Weighted clusters for the spin-1 Heisenberg model on the checkerboard lattice, J = (1, 0.4)

Spins 1 sit on the infinite checkerboard lattice (a square lattice with both diagonals in every other square). Its 2D cell has two sites (A1, A2), and A2(1,0) is A2 shifted by (1,0) cells. Each cell's six bonds form two symmetry classes:
class 1, J₁ = 1: A1–A2, A1–A2(1,0), A1–A2(0,1), A1–A2(1,1) (making a connected net)
class 2, J₂ = 0.4: A1–A1(0,1), A2–A2(1,0) (making chains)
H = Σ J Sᵢ·Sⱼ counts each bond once, with ħ = 1. Bound the ground-state energy per site, e.

Bounds are rounded outwards (lower ones down, upper ones up), and a tiny safety margin can shift even round values. Gaps and percentages come from the printed numbers.

Let c₁, c₂ be the means of ⟨S·S⟩ over each class. Then e = 2c₁ + 0.4 c₂. Adding angular momenta shows 4c₁ ≥ −5 on a four-arm star (A1, A2, A2(1,0), A2(0,1), A2(1,1)) and 4c₁ + 2c₂ ≥ −4 on a tetrahedron (A1, A2, A1(0,−1), A2(1,0)). Multiplying by 0.3 and 0.2 and summing gives e ≥ −2.3000.

Any state bounds e from above. These repeat a unit along the given cell vectors, perhaps with commuting or disjoint gates on top, so that interval arithmetic can evaluate them on the infinite lattice.
optimized unit | repeated by | e ≤
two unentangled spins | (1,0) (0,1) | −1.6 + 10⁻⁶
two spins with 6 commuting gates exp(−iθSᶻSᶻ), one a bond, in local axes | (1,0) (0,1) | −1.8946
one 10-site cluster | (2,−3) (1,1) | −1.8407
one 10-site cluster joined by two 3-site and two 2-site gates | (2,−3) (1,1) | −1.9344

For Anderson's cluster bound, spread one cell's total couplings, 4 for c₁ and 0.8 for c₂, over the matching terms in a cluster, to make an operator W. Averaged over its symmetry copies, ⟨W⟩ = 2e in the ground state, so e ≥ λ/2 for its lowest eigenvalue λ. The weights can be tuned, and other terms added with weights that cancel over equivalent places, since neither changes that average. These are six of 38 clusters tried with tuned weights, each the best trade-off of bound and simplicity in its size range, except V, picked as a weaker contrast:
I, a triangle: A1, A2, A1(0,−1)
II, A1 with four of its six neighbours: A1, A2, A2(1,0), A2(0,1), A2(1,1)
III, a class-1 square with two of its eight neighbours: A1, A2, A1(−1,0), A2(0,1), A1(0,−1), A1(−1,−1)
IV, a class-2 bond with six of its eight neighbours: A1, A1(0,1), A2(0,1), A2(1,1), A2, A2(1,0), A2(0,2), A2(1,2)
V, a tetrahedron with four of its twelve neighbours: A1, A2, A1(0,−1), A2(1,0), A1(0,1), A2(−1,0), A1(0,−2), A2(2,0)
VI, a class-2 bond with its eight neighbours: A1, A1(0,1), A2(0,1), A2(1,1), A1(0,−1), A1(0,2), A2, A2(1,0), A2(0,2), A2(1,2)

The table has certified lower bounds on e, with the number of free weights in brackets. The gap is from a row's best bound to the best trial state's energy, relative to that energy's magnitude, 1.9344.
cluster | sites | bonds by class | equal weights | tuned weights | added pair terms | added four-site terms | gap | seconds
I | 3 | 2+1 | −2.6001 | none free | none free | not run | 34% | <0.1
II | 5 | 4+2 | −2.1001 | none free | none free | none free | 8.6% | <0.1
III | 6 | 6+2 | −2.3030 | −2.1001 (2) | −2.1001 (8) | −2.1001 (11) | 8.6% | 0.2
IV | 8 | 8+4 | −2.0956 | −2.0581 (3) | −2.0571 (6) | −2.0570 (9) | 6.3% | 0.8
V | 8 | 4+6 | −2.9700 | −2.3311 (1) | −2.3283 (2) | none free | 20% | 0.5
VI | 10 | 12+6 | −2.2187 | −2.0538 (5) | −2.0410 (12) | not run | 5.5% | 15
On VI, tuned weights close 58% of the gap from −2.2187 and added pair terms 4.5%. The 6 sites of III beat the 8 of V by 0.2282.

Number the sites of IV from 1 to 8. Each row's terms share its weight evenly.
for | terms | equal weight | mean in a ground state of that W | tuned weight
c₁ | 1–3, 1–4, 2–3, 2–4 | 2 | −1.178 | 2.074
c₁ | 1–5, 1–6, 2–7, 2–8 | 2 | −1.292 | 1.926
c₂ | 1–2 | 0.2 | 0.753 | −0.214
c₂ | 3–4 | 0.2 | 1.000 | 0.539
c₂ | 5–6, 7–8 | 0.4 | 1.000 | 0.475
Equal weights let c₁ be −1.292 on 1–5 but −1.178 on the equivalent 1–3. Tuning gives these two terms the weights 0.48 and 0.52, and both means become −1.205 in a mixture of the tuned W's lowest states. For total Sᶻ = 0, 1, 2, 3, 4, W's lowest levels are −4.1164, −4.1164, −4.1164, −4.1161, −4.1161, and no other sector goes below the least of them. With these rounded weights, interval Cholesky factorization proves W ≥ −4.1165, so e ≥ −2.0583. The table's −2.0581 comes from a separate certificate, with the weights tuned to seven decimals.

That optimum still tells apart operators that the lattice makes equivalent. Added terms equalize the set below, the best of up to four tried, using two of the three further free weights.
added terms | mean beforehand | weight
(S·S)² on 1–2 | 1.008 | 0.3095
(S·S)² on 3–4 | 1.000 | −0.1806
(S·S)² on 5–6, 7–8 | 1.000 | −0.1289
The five earlier weights are now 2.0614, 1.9386, −0.2152, 0.5368, 0.4784. With this rounding, W ≥ −4.1143, so e ≥ −2.0572, a gain of 0.0011. The table's −2.0571 comes from a separate certificate, with all six free weights tuned to seven decimals.

The best lower bound is the table's entry for VI with added pair terms, whose certificate isn't printed. So −2.0410 ≤ e ≤ −1.9344, which is 0.3344 to 0.4410 below the unentangled state's −1.6. Diagonalizing 12 sites with periods (2,−2) (1,2) gives an uncertified −2.0542, which the lower bound rules out for the infinite lattice.
uncertified mean | optimum of cluster VI | best trial state | difference × coefficient in e
c₁ | −1.1978 | −1.1380 | 0.1196
c₂ | 0.8865 | 0.8539 | −0.0130
The last column adds up to 0.1066, which is cluster VI's gap.

Retuning cluster IV, without added terms, at other values of J₂ gives these bounds, beside its uncertified means:
J₂ | e ≥ | c₁ | c₂
−0.2 | −2.6125 | −1.21 | 0.95
0 | −2.4234 | −1.21 | 0.94
0.2 | −2.2379 | −1.21 | 0.92
0.6 | −1.8886 | −1.19 | 0.81
0.8 | −1.7653 | −0.94 | 0.15
1.2 | −2.4001 | 0.00 | −2.00
Used as a trial state at another J₂, the original ground state has energy e + (c₂)(J₂ − 0.4), which can't be below that row's bound. Since e ≤ −1.9344, J₂ = 0.8 gives c₂ ≥ (−1.7653 + 1.9344)/0.4 ≥ 0.422.